Weighted clusters for the spin-1/2 XXZ model on a bond-depleted triangular lattice, J = (1, 1), Δ = 1.5

Spins 1/2 sit on an infinite triangular lattice with 1/4 of its bonds removed. Its 2D cell has four sites (A1 to A3, B), and A2(1,0) is A2 shifted by (1,0) cells. Each cell's nine bonds form two symmetry classes:
class 1, J₁ = 1: A1–A2, A1–A2(1,0), A1–A3, A1–A3(0,1), A2–A3, A2–A3(−1,1) (making a connected net)
class 2, J₂ = 1: A1–B(0,1), A2–B, A3–B(1,0) (making three-arm stars)
H = Σ J (SˣᵢSˣⱼ + SʸᵢSʸⱼ + Δ SᶻᵢSᶻⱼ) counts each bond once, with Δ = 1.5 and ħ = 1. Bound the ground-state energy per site, e.

Bounds are rounded outwards (lower ones down, upper ones up). Unless stated otherwise, gaps and percentages come from the printed numbers.

Let t₁, t₂ be the means of ⟨SˣSˣ + SʸSʸ⟩ over each class and z₁, z₂ those of ⟨SᶻSᶻ⟩ over each class. Then e = 1.5 t₁ + 0.75 t₂ + 2.25 z₁ + 1.125 z₂. One bond splits by its total Sᶻ, with levels −0.875, 0.125, 0.375. Term by term, e ≥ −(9/4) × 0.875 > −1.9688.

Any state bounds e from above. These repeat a unit along the given cell vectors, perhaps with commuting or disjoint gates on top, so that interval arithmetic can evaluate them on the infinite lattice.
optimized unit | repeated by | e ≤
twelve unentangled spins | (1,1) (1,−2) | −0.4873
twelve spins with 27 commuting gates exp(−iθSᶻSᶻ), one a bond, in local axes | (1,1) (1,−2) | −0.6174
one 12-site cluster | (1,1) (1,−2) | −0.6045
one 16-site cluster joined by one 4-site and four 3-site gates | (2,0) (0,2) | −0.6384

For Anderson's cluster bound, spread one cell's total couplings, 6 for t₁, 3 for t₂, 9 for z₁ and 4.5 for z₂, over the matching terms in a cluster, to make an operator W. Averaged over its symmetry copies, ⟨W⟩ = 4e in the ground state, so e ≥ λ/4 for its lowest eigenvalue λ. The weights can be tuned, and other terms added with weights that cancel over equivalent places, since neither changes that average. These are six of 50 clusters tried with tuned weights, each the best trade-off of bound and simplicity in its size range, except IV, picked as a weaker contrast:
I, a class-1 bond with three of its seven neighbours: A1, A2, A3, B(0,1), A3(−1,1)
II, A1 with its five neighbours and one further site: A1, B(0,1), A3, A2(1,0), B(1,0), A2, A3(0,1)
III, A1 with its five neighbours and three further sites: A1, B(0,1), A3, A2(1,0), B(1,0), A2, A3(0,1), A2(0,1), A3(−1,1)
IV, a class-1 hexagon with three of its ten neighbours: A1, A2, A3(−1,1), A1(−1,1), A2(0,1), A3(0,1), B, B(1,1), B(−1,2)
V, A1 with its five neighbours and six further sites: A1, B(0,1), A3, A2(1,0), B(1,0), A1(1,−1), A2, A3(0,1), A2(0,1), A3(−1,1), A1(−1,0), A1(0,1)
VI, B with its three neighbours and ten further sites: B, A1(0,−1), A2, A3(−1,0), A1(−1,0), A3, A2(0,−1), A2(−1,0), A3(−1,1), A3(0,−1), A2(1,−1), B(1,−1), A1, A1(−1,−1)

The table has certified lower bounds on e, with the number of free weights in brackets. The gap is from a row's best bound to the best trial state's energy, relative to that energy's magnitude, 0.6384.
cluster | sites | bonds by class | equal weights | tuned weights | added pair terms | added four-site terms | gap | seconds
I | 5 | 4+2 | −0.9195 | −0.8215 (8) | none free | −0.8099 (11) | 27% | 0.1
II | 7 | 6+3 | −0.8243 | −0.7662 (6) | −0.7611 (10) | −0.7553 (20) | 18% | 0.3
III | 9 | 8+5 | −0.8606 | −0.7347 (10) | −0.7301 (20) | not run | 14% | 0.6
IV | 9 | 6+3 | −1.1007 | none free | none free | none free | 72% | 0.1
V | 12 | 12+6 | −0.7502 | −0.7205 (16) | −0.7098 (40) | not run | 11% | 3
VI | 14 | 18+5 | −0.7686 | −0.7050 (20) | −0.7008 (68) | not run | 9.8% | 30
On VI, tuned weights close 49% of the gap from −0.7686 and added pair terms 3.2%. The 7 sites of II beat the 9 of IV by 0.3454.

Number the sites of III from 1 to 9. Each row's terms share its weight evenly.
for | terms | equal weight | mean in a ground state of that W | tuned weight
t₁ | 1–3, 1–4 | 1.5 | −0.114 | 2.36
t₁ | 1–6, 1–7 | 1.5 | −0.175 | 2.15
t₁ | 3–6, 4–7 | 1.5 | −0.043 | 1.23
t₁ | 6–9, 7–8 | 1.5 | −0.382 | 0.26
t₂ | 1–2 | 0.6 | −0.247 | 1.42
t₂ | 2–8, 2–9 | 1.2 | −0.192 | 1.21
t₂ | 3–5, 4–5 | 1.2 | −0.304 | 0.37
z₁ | 1–3, 1–4 | 2.25 | −0.072 | 3.09
z₁ | 1–6, 1–7 | 2.25 | −0.115 | 3.12
z₁ | 3–6, 4–7 | 2.25 | −0.015 | 2.48
z₁ | 6–9, 7–8 | 2.25 | −0.212 | 0.31
z₂ | 1–2 | 0.9 | −0.160 | 2.2
z₂ | 2–8, 2–9 | 1.8 | −0.130 | 1.62
z₂ | 3–5, 4–5 | 1.8 | −0.178 | 0.68
Equal weights let t₁ be −0.382 on 6–9 but −0.043 on the equivalent 3–6. Tuning gives these two terms the weights 0.13 and 0.62, and both means become −0.136 in a mixture of the tuned W's lowest states. For total Sᶻ = 1/2, 3/2, 5/2, 7/2, 9/2, W's lowest levels are −2.9385, −2.7238, −2.1214, −1.3725, 3.3750. With these rounded weights, interval Cholesky factorization proves W ≥ −2.9386, so e ≥ −0.7347.

That optimum still tells apart operators that the lattice makes equivalent. Added terms equalize the sets (a), (b) and (c) in turn, each the best of up to four tried, using five of the ten further free weights.
set | added terms | mean just before its turn | weight
(a) | Sᶻ₃Sᶻ₇, Sᶻ₄Sᶻ₆ | −0.049 | 0.46
(a) | Sᶻ₄Sᶻ₈, Sᶻ₃Sᶻ₉ | −0.067 | −0.46
(b) | SˣSˣ + SʸSʸ on 1–8, 1–9 | 0.135 | −0.42
(b) | SˣSˣ + SʸSʸ on 3–4 | 0.141 | −0.02
(b) | SˣSˣ + SʸSʸ on 8–9 | 0.147 | 0.44
(c) | Sᶻ₁Sᶻ₈, Sᶻ₁Sᶻ₉ | 0.096 | −0.32
(c) | Sᶻ₃Sᶻ₄ | 0.095 | −0.1
(c) | Sᶻ₈Sᶻ₉ | 0.106 | 0.42
The 14 earlier weights are now 2.31, 2.1, 1.27, 0.32, 1.51, 1, 0.49, 3.55, 3.49, 2.09, −0.13, 2.03, 1.85, 0.62. With this rounding, W ≥ −2.9297, so e ≥ −0.7325, a gain of 0.0022. With unrounded weights, the three steps bring 40%, 38% and 22% of the gain. The table's −0.7301 comes from a separate certificate, with all 20 free weights tuned to seven decimals.

The best lower bound is the table's entry for VI with added pair terms, whose certificate isn't printed. So −0.7008 ≤ e ≤ −0.6384, which is 0.1511 to 0.2135 below the unentangled state's −0.4873. Diagonalizing 16 sites with periods (2,−2) (1,1) gives an uncertified −0.6747.
uncertified mean | optimum of cluster VI | best trial state | difference × coefficient in e
t₁ | −0.1247 | −0.1003 | 0.0366
t₂ | −0.2355 | −0.1848 | 0.0380
z₁ | −0.0730 | −0.0696 | 0.0077
z₂ | −0.1537 | −0.1714 | −0.0199
The last column adds up to 0.0624, which is cluster VI's gap.

Retuning cluster V, without added terms, at other values of Δ gives these bounds, beside its uncertified means:
Δ | e ≥ | t₁ | t₂ | z₁ | z₂
0 | −0.4417 | −0.15 | −0.30 | −0.05 | −0.08
0.5 | −0.5185 | −0.15 | −0.29 | −0.06 | −0.10
1 | −0.6122 | −0.14 | −0.26 | −0.07 | −0.13
2 | −0.8382 | −0.13 | −0.22 | −0.08 | −0.17
2.5 | −0.9628 | −0.12 | −0.20 | −0.08 | −0.18
3.5 | −1.2284 | −0.10 | −0.15 | −0.08 | −0.20
Used as a trial state at another Δ, the original ground state has energy e + (1.5 z₁ + 0.75 z₂)(Δ − 1.5), which can't be below that row's bound. Since e ≤ −0.6384, Δ = 3.5 gives 1.5 z₁ + 0.75 z₂ ≥ (−1.2284 + 0.6384)/2 ≥ −0.295 and Δ = 0 gives 1.5 z₁ + 0.75 z₂ ≤ (−0.4417 + 0.6384)/(−1.5) ≤ −0.131.